Certified correlations of a spin-½ Heisenberg strip with three sites, one triangle and two squares per cell

Each cell n ∈ ℤ has spins aₙ, bₙ and cₙ of length ½ (ħ = 1), and

H = Σₙ [0.5 (aₙ·bₙ + cₙ·aₙ₊₂) + aₙ·cₙ + aₙ·bₙ₊₁ + bₙ·cₙ + bₙ·aₙ₊₁].

Bound the mean of O = aₙ·cₙ, averaged over n, in every ground state, and then other correlations.

Bounds, including those on probabilities, are rounded outwards (lower ones down, upper ones up). Widths and probabilities come from the printed bounds.

The spectrum of O runs from −0.75 to 0.25. A matrix-product state of bond dimension χ = 48 has energy at most U = −1.5354 per cell. A ground state of H is a trial state for H + tΣₙO, so if that operator's energy is at least L(t), then t⟨O⟩ ≥ L(t) − U.

For t = 2, that operator is the sum of the translates of

K = 0.6 a₁·b₁ − 0.15 a₂·b₂ + 0.05 a₃·b₃ + 1.1 a₁·c₁ + 1.9 a₂·c₂ + 0.15 a₁·b₂ + 0.85 a₂·b₃ + 0.85 b₁·c₁ + 0.15 b₂·c₂ + b₁·a₂ + 0.5 c₁·a₃.

The lowest sectors of K begin at −2.674 for total spin 0, −2.6891 for 1 and −2.539 for 2. So ⟨O⟩ ≥ (−2.690 + 1.5354)/2 ≥ −0.578.

For t = −1, take

K = 0.25 a₁·b₁ + 0.2 a₂·b₂ + 0.05 a₃·b₃ + 0.95 a₁·b₂ + 0.05 a₂·b₃ + 0.4 b₁·c₁ + 0.6 b₂·c₂ + 0.1 b₁·a₂ + 0.9 b₂·a₃ + 0.5 c₁·a₃.

The lowest sectors of K begin at −1.463 for total spin 0, −1.461 for 1 and −1.399 for 2. So ⟨O⟩ ≤ (−1.463 + 1.5354)/(−1) ≤ −0.072.

Averaged over translations, any state's density matrix on the consecutive sites a₁, b₁, c₁, a₂, b₂, c₂, a₃, b₃, c₃, a₄, b₄ (written a₁…b₄) has equal marginals on its first and last eight spins. Minimizing the energy over all such matrices, at round values of t picked with hindsight from the optimization below, gives:

t | L(t) | ⟨O⟩
−2 | −1.424 | ≤ −0.055
−1 | −1.343 | ≤ −0.192
−0.5 | −1.441 | ≤ −0.188
0.5 | −1.818 | ≥ −0.566
1 | −2.062 | ≥ −0.527
2 | −2.634 | ≥ −0.550

With t optimized for each side, and shown rounded, the interval closes as follows. Each row rests on separate certificates, which are not printed. Widths are fractions of the operator's spectral range.

best cluster tried of each length, by L(0) | L(0) | best t (lower, upper) | ⟨O⟩ | width | time
c₁…b₃ | −2.063 | 25, −2.95 | −0.75 to 0.147 | 90% | 0.08 s
b₁…b₃ | −1.801 | 2.4, −1.53 | −0.681 to 0.104 | 79% | 0.1 s
a₁…b₃ | −1.689 | 1.539, −1.084 | −0.564 to −0.129 | 44% | 0.1 s
c₁…b₄ | −1.617 | 1.13, −0.7014 | −0.533 to −0.184 | 35% | 0.3 s
c₁…c₄ | −1.610 | 1.05, −0.74 | −0.527 to −0.198 | 33% | 0.6 s
a₁…b₄ | −1.609 | 1.05, −0.717 | −0.527 to −0.207 | 32% | 3 s

Without any U, a₁…b₄ allows −0.75 to 0.25; with U = −0.99999 (χ = 1), −0.733 to 0.212; with U = −1.314 (χ = 2), −0.655 to 0.011; with U = −1.47 (χ = 4), −0.578 to −0.128; with U = −1.514 (χ = 8), −0.546 to −0.179.

The same method bounds other means. The last two columns, from the density matrix that gives L(0) and from the trial state, are uncertified.

operator | spectral range | proved on a₁…b₄ | width | at L(0) | trial state
aₙ·bₙ | 1 | −0.021 to 0.246 | 27% | 0.162 | 0.165
aₙ·cₙ | 1 | −0.527 to −0.207 | 32% | −0.380 | −0.379
aₙ·bₙ₊₁ | 1 | −0.540 to −0.193 | 35% | −0.380 | −0.349
bₙ·cₙ | 1 | −0.552 to −0.259 | 29% | −0.416 | −0.413
bₙ·aₙ₊₁ | 1 | −0.540 to −0.190 | 35% | −0.380 | −0.358
cₙ·aₙ₊₂ | 1 | −0.432 to −0.095 | 34% | −0.270 | −0.236
cₙ·aₙ₊₁ | 1 | 0.079 to 0.249 | 17% | 0.198 | 0.190
cₙ·bₙ₊₁ | 1 | 0.090 to 0.25 | 16% | 0.204 | 0.196
aₙ·aₙ₊₁ | 1 | −0.314 to 0.046 | 36% | −0.144 | −0.140

These averages over n have consequences. The spins bₙ and cₙ are entangled for at least some n, as −0.259 < −0.25, the limit for separable states, and form a singlet with mean probability 50.9 to 80.2%. The signs of ⟨aₙ·bₙ⟩ and ⟨aₙ·aₙ₊₁⟩ stay open.